Classical Heisenberg spins on the quartz net, with J₁ and J₃

The infinite quartz net has sites (1,0,0), (0,1,1), (1,1,2), repeated with periods (2,0,0), (0,2,0) and (0,0,3), with metric R² = 2x² + 2xy + 2y² + z². Each site has a classical unit vector S in three dimensions, and H = Σ J Sᵢ·Sⱼ, counting each pair once, with couplings labelled by symmetry class.

class | R² | example | pairs per site
1 | 3 | (1,0,0) to (0,1,1) | 2
3 | 7 | (−1,0,0) to (0,1,1) | 2

Bound the ground-state energy per site, E₀, for (J₁, J₃) = (−5, 1), (2, −1), (−5, 3) and (5, −1).

Lower bounds given as decimals are rounded down. Gaps come from the printed bounds.

The Luttinger–Tisza method relaxes |S| = 1 on every site to ⟨|S|²⟩ = 1 on average. The energy is then a quadratic form in Fourier modes, so E₀ ≥ min λ(k), where λ is the lowest eigenvalue of Λ = ½ Σ J e^(ik·r), summed over the separations r from one sublattice to another. Here k·r = ux + vy + wz, and the sublattices are those of (1,0,0), (0,1,1) and (1,1,2). The nonzero upper entries are
Λ₁₂ = (1/2)J₁(e^(i(u−v+w)) + e^(i(−u+v+w))) + (1/2)J₃(e^(i(u+v+w)) + e^(i(−u−v+w)))
Λ₁₃ = (1/2)J₁(e^(i(v−w)) + e^(i(−v−w))) + (1/2)J₃(e^(i(2u−v−w)) + e^(i(−2u+v−w)))
Λ₂₃ = (1/2)J₁(e^(i(u+w)) + e^(i(−u+w))) + (1/2)J₃(e^(i(u−2v+w)) + e^(i(−u+2v+w)))

Symmetric points of the zone, with some exact eigenvalues, are:
k₁ = (0°, 0°, 0°): −J₁ − J₃ (×2), 2J₁ + 2J₃
k₂ = (0°, 0°, 60°): −2J₁ − 2J₃, J₁ + J₃ (×2)
k₃ = (90°, 0°, 0°): J₁ − J₃, 0, J₃ − J₁
k₄ = (−60°, 60°, 0°): (J₁ − 2J₃)/2 (×2), 2J₃ − J₁
k₅ = (90°, 0°, 60°): J₁ − J₃, 0, J₃ − J₁
k₆ = (−60°, 60°, 60°): J₁ − 2J₃, (2J₃ − J₁)/2 (×2)

For (−5, 1), in terms of each class's mean C = ⟨Sᵢ·Sⱼ⟩, the energy per site is E = −10C₁ + 2C₃ ≥ −12.
In floating point, λ = −8, −4, −6, −7/2, −6, −7 at the symmetric points. The least found is −8, at k₁. A grid of N steps along each reciprocal period misses at most B(2π/N)²/8, where B sums bounds on Λ's second derivatives in those phases. With B = 22/3, the grids N = 8, 64, 8192 (refined only where needed, in interval arithmetic) each have the least λ = −8, and so prove E₀ ≥ −8.57, −8.0089, −8.0001, in 0.6 s.
Collinear spins at azimuth k·r + φ on the site at r (one φ for each sublattice), with k = (0°, 0°, 0°), φ = (0°, 0°, 0°), all at polar angle 90° (as whenever none is given), have C = (1, 1) and E = −8. So −8.0001 ≤ E₀ ≤ −8. Relative to the size of the upper bound, the gaps were 50% (bonds) and 0.0013% (Luttinger–Tisza, all from the grid and rounding).

For (2, −1), E = 4C₁ − 2C₃ ≥ −6. A squared sum of the spins a, b, c, … of a cluster is never negative, and averaging it over the cluster's symmetry images constrains these means. Brackets give the classes of its pairs. Elaborate squares can do better than simple ones, but are listed only where they match the best bound from λ.
On the triangle a (1,0,0), b (−1,2,0), c (0,1,1) [ac, bc in class 1; ab in a further class 4, with R² = 8], ⟨|a + b + c|²⟩ = 3 + 4C₁ + 2C₄ ≥ 0. On the tetrahedron a (1,0,0), b (1,2,0), c (0,1,1), d (1,1,2) [ac, cd in 1; ad, bd in a further class 2, with R² = 6; bc in 3; ab in 4], ⟨|a − b + 2c + d|²⟩ = 7 + 8C₁ − 4C₃ − 2C₄ ≥ 0. Adding these two cancels C₄ and leaves 10 + 12C₁ − 4C₃ ≥ 0, or L₁ = 5 + 6C₁ − 2C₃ ≥ 0. So E + 4 = (2/3)L₁ + (2/3)(1 − C₃) ≥ 0.
Here λ = −1, −2, −3, −4, −3, −2 at the symmetric points. The least found is −4, at k₄.
Coplanar spins with k = (60°, −60°, 0°), φ = (0°, 0°, 180°) have C = (−1/2, 1) and E = −4. So E₀ = −4. The gaps were 50% (bonds) and 0 (squares). The lower bound used only ⟨|S|²⟩ = 1, so it holds for every mode. The uniform mode has eigenvalue 2, so at magnetization M, E ≥ −4 + 6M², and a field h ≥ 12, which adds −hM, saturates the spins.

For (−5, 3), E = −10C₁ + 6C₃ ≥ −16.
On (1,0,0), (−1,2,0), (0,1,1) [ac, bc in 1; ab in 4], ⟨|a + b − c|²⟩ = 3 − 4C₁ + 2C₄ ≥ 0. On the tetrahedron a (1,0,0), b (1,2,0), c (0,1,1), d (1,1,2) [ac, cd in 1; ad, bd in 2; bc in 3; ab in 4], ⟨|b + 2c − a − d|²⟩ = 7 − 8C₁ + 4C₃ − 2C₄ ≥ 0. Adding these two cancels C₄ and leaves 10 − 12C₁ + 4C₃ ≥ 0, or L₂ = 5 − 6C₁ + 2C₃ ≥ 0. So E + 11 = (5/3)L₂ + (8/3)(1 + C₃) ≥ 0.
Here λ = −4, −2, −8, −11/2, −8, −11 at the symmetric points. The least found is −11, at k₆.
Coplanar spins with k = (60°, −60°, 60°), φ = (0°, 120°, 60°) have C = (1/2, −1) and E = −11. So E₀ = −11. The gaps were 45% (bonds) and 0 (squares).

For (5, −1), E = 10C₁ − 2C₃ ≥ −12. Better, E + 9 = L₁ + 4(1 + C₁) ≥ 0.
Here λ = −4, −8, −6, −7, −6, −7/2 at the symmetric points. The least found is −8, at k₂. With B = 22/3, the grids N = 8, 64, 8192 each have the least λ = −8, and so prove E₀ ≥ −8.57, −8.0089, −8.0001, in 0.1 s.
Collinear spins with k = (0°, 0°, 60°), φ = (0°, 120°, −120°) have C = (−1, −1) and E = −8. So −8.0001 ≤ E₀ ≤ −8. The gaps were 50% (bonds), 13% (squares) and 0.0013% (Luttinger–Tisza, all from the grid and rounding).